Vibrational levels v = 0 to 5 of ²⁶Mg¹³⁰Te

The ¹Σ⁺ state of ²⁶Mg¹³⁰Te, not rotating, is modelled in cm⁻¹ on the whole line by

H = −1.316 d²/dx² + V, V = 22330y² + 200y³ − 600y⁴ + 100y⁵ + 1100y⁶, y = 1 − e⁻ˣ < 1.

Here x = 1.3(r − 2.485) for a bond length r in Å, and the reduced mass 21.652 u gives the kinetic coefficient K = 1.316. V was fitted to CCSD(T)/def2-TZVPP energies from 2.22 to 2.84 Å (rms error 0.1 cm⁻¹ about its unrounded minimum) and made to keep a single well outside that range; the rounded numbers define H.

Enclose the eigenvalues E₀ < … < E₅. Could a single Morse curve have these 6 levels? All claims are about this model, not about experiment.

Bounds, including derived ones and any figure marked "at least", are rounded outwards (lower ones down, upper ones up). Unless stated otherwise, widths and differences come from the printed numbers.

A lower bound on E₅ from a trial function needs one on E₆ first. The Morse curve M = 22180(y + 0.0009)² − 3 lies under V, since V − M ≈ 2.982 − 39.92y + 150y² + 200y³ − 600y⁴ + 100y⁵ + 1100y⁶ is never negative for y ≤ 1 (Sturm's theorem). Its levels, 342.0026(v + ½) − 1.316(v + ½)² − 3, are lower bounds by the min–max principle: E₀ ≥ 167.6, E₁ ≥ 507.0, E₂ ≥ 843.7, E₃ ≥ 1177.8, E₄ ≥ 1509.3, E₅ ≥ 1838.2 and E₆ ≥ 2164.4.

As trial functions take φ_v = exp(−(129.68 − v)x − 130.15e⁻ˣ) L_v^(259.36 − 2v)(260.3e⁻ˣ), with L a Laguerre polynomial. They are the eigenfunctions of a Morse curve close to 22292(y + 0.000231)², and their mean energies ε and variances σ² are rational. Kato's inequalities, ε − σ²/(β − ε) ≤ E_v ≤ ε + σ²/(ε − α) for E_(v−1) ≤ α < ε < β ≤ E_(v+1), pass each level's best bound so far to its neighbour. Going down, the first step is 1845.010392 − 1.4703/(2164.4 − 1845.010392) for E₅. Going up from E₀ ≤ 171.07331, the first step is 511.224267 + 0.54410/340.150957 for E₁.

v | ε | σ² | lower | upper
0 | 171.073309 | 0.2717 | 171.07250 | 171.07331
1 | 511.224267 | 0.54410 | 511.22265 | 511.22587
2 | 848.685215 | 0.53783 | 848.68360 | 848.68681
3 | 1183.464485 | 0.51296 | 1183.46294 | 1183.46602
4 | 1515.570223 | 0.73572 | 1515.56798 | 1515.57244
5 | 1845.010392 | 1.4703 | 1845.00578 | 1845.01486

Lehmann's method uses all functions at once: if (H − λ)(H − 2164.4) is negative on a j-dimensional space, at least j levels lie between λ and 2164.4, and as at most 6 lie below that, E_(6−j) > λ. Take exp(−(124.68 + k)x − 130.15e⁻ˣ) for k = 0, …, N − 1, which span φ₀ to φ₅ at N = 6. With Ritz values from above, the widths, in parts per million of the fundamental (340.2 cm⁻¹), are as follows. The first row is the table above, and the others are taken before rounding. Only the first row's time includes optimizing the exponents.

functions | E₀ | E₁ | E₂ | E₃ | E₄ | E₅ | time
one each | 2.4 | 9.5 | 9.4 | 9.1 | 13 | 27 | 600 ms
N = 6 | <0.001 | 0.010 | 0.18 | 0.94 | 2.7 | 12 | 7 ms
N = 10 | <0.001 | <0.001 | <0.001 | <0.001 | 0.0024 | 0.016 | 9 ms
N = 14 | <0.001 | <0.001 | <0.001 | <0.001 | <0.001 | <0.001 | 10 ms

For v = 2 and 3, ε is provably below E_v (by up to 0.00018), so the mean alone would have been a false upper bound. The best of these enclosures for ²⁶Mg¹³⁰Te, rounded outwards, are:

v | E_v | E_v − 2E_(v−1) + E_(v−2)
0 | [171.07258, 171.07259] | –
1 | [511.22418, 511.22419] | –
2 | [848.68539, 848.68540] | [−2.69041, −2.69037]
3 | [1183.46452, 1183.46453] | [−2.68210, −2.68206]
4 | [1515.56970, 1515.56971] | [−2.67397, −2.67393]
5 | [1845.00888, 1845.00889] | [−2.66602, −2.66598]

A Morse spectrum has equal second differences, so these levels are not one. Extrapolating it from the lowest three gives 10E₂ − 15E₁ + 6E₀ for v = 5. That lies in [1844.92653, 1844.92684], and is too low by at least 0.082 cm⁻¹.

Gaps and ratios use the printed bounds unless stated. Intermediate decimals and uncertified values are each rounded from full precision.